Sums of squares for a spin-½ chain with XXZ and ZX terms

Each site n ∈ ℤ has a spin ½, with Pauli matrices Xₙ, Yₙ, Zₙ, and

H = Σₙ [XₙXₙ₊₁Zₙ₊₂ + 0.25 ZₙXₙ₊₁].

Bound the ground-state energy per site, e, by writing H as a constant plus squares.

Bounds are rounded outwards (lower ones down, upper ones up). Gaps come from the printed numbers, unless stated otherwise.

Term by term, e ≥ −1.25. Anticommuting terms do better, with a term shared among its translates where that helps: (0.125Z₁X₂ + 0.125Z₂X₃)² = 0.03125 and ((1/3)X₁X₂Z₃ + (1/3)X₂X₃Z₄ + (1/3)X₃X₄Z₅)² = 1/3, so e ≥ −√0.03125 − √(1/3) ≥ −0.755.

A square A†A has a nonnegative mean, and a Pauli string's lies in [−1, 1]. Write ≃ for equality once summed over translates.
A = 8 + Z₁X₂ + 5X₁X₂Z₃ + 4X₂X₃Z₄ + 4X₃X₄Z₅ has A†A = 122 + 16Z₁X₂ + 80X₁X₂Z₃ + 64X₂X₃Z₄ + 64X₃X₄Z₅ + 8Z₁X₃Z₄ + 8Z₁X₂X₃X₄Z₅ ≃ 122 + 16Z₁X₂ + 208X₁X₂Z₃ + 8Z₁X₃Z₄ + 8Z₁X₂X₃X₄Z₅.
B = 2 + 2Z₁X₂ + 2Z₂X₃ − X₃X₄Z₅ has B†B = 13 + 8Z₁X₂ + 8Z₂X₃ − 4X₃X₄Z₅ − 4Z₂X₄Z₅ − 4Z₁X₂X₃X₄Z₅ ≃ 13 + 16Z₁X₂ − 4X₁X₂Z₃ − 4Z₁X₃Z₄ − 4Z₁X₂X₃X₄Z₅.
The summand of H is then ≃ 0.005 A†A + 0.01 B†B − 0.74 + 0.01 Z₁X₂, so e ≥ −0.74 − 0.01 = −0.75.

Matrix-product states of bond dimension χ give e ≤ −0.591 (χ = 2), −0.622 (χ = 4), −0.630 (χ = 8) and −0.632 (χ = 16 to 32). From its unrounded means, the best has ⟨A†A⟩ = 16.26 and ⟨B†B⟩ = 3.1. With their weights these contribute 0.081 + 0.031 = 0.112 to its excess of about 0.118 over −0.75, and the leftover strings the rest. The best product state found has −0.504, which puts the correlation energy at about 0.128. Gaps to −0.632 below are fractions of that.

A semidefinite program finds the best squares built from all strings, of limited length, in a window of sites, with leftover terms of H bounded by their size:

most factors | most sites spanned | window | strings | e ≥ | gap | time
1 | 1 | 4 | 13 | −1.25 | 483% | 0.01 s
1 | 1 | 12 | 37 | −1.25 | 483% | 0.02 s
2 | 2 | 4 | 40 | −0.837 | 160% | 0.03 s
2 | 2 | 10 | 112 | −0.815 | 143% | 0.4 s
2 | 3 | 6 | 100 | −0.750 | 92% | 0.3 s
3 | 3 | 4 | 112 | −0.834 | 158% | 0.2 s
3 | 3 | 6 | 208 | −0.698 | 52% | 3 s
2 | 3 | 10 | 184 | −0.748 | 91% | 3 s

So −0.698 ≤ e ≤ −0.632. The lower bound comes from the row (3, 3, 6), by a separate certificate that is not printed. The row (2, 3, 6) falls from −0.750 to −0.802 when the squares may not use Xₙ anywhere, −0.802 without XₙZₙ₊₁, −0.794 without XₙZₙ₊₂, −0.787 without YₙZₙ₊₁, −0.762 without Yₙ, −0.761 without XₙYₙ₊₁ and −0.753 without ZₙZₙ₊₁. Dropping XₙXₙ₊₁ alone widens its unrounded gap by under 2%. Other strings, which it uses no more than these, were not tested.

uncertified mean | best row's optimum | trial state
XₙXₙ₊₁Zₙ₊₂ | −0.548 | −0.491
ZₙXₙ₊₁ | −0.596 | −0.566
ZₙXₙ₊₂Zₙ₊₃ | 0.480 | 0.382
ZₙXₙ₊₁Xₙ₊₂Xₙ₊₃Zₙ₊₄ | 0.392 | 0.310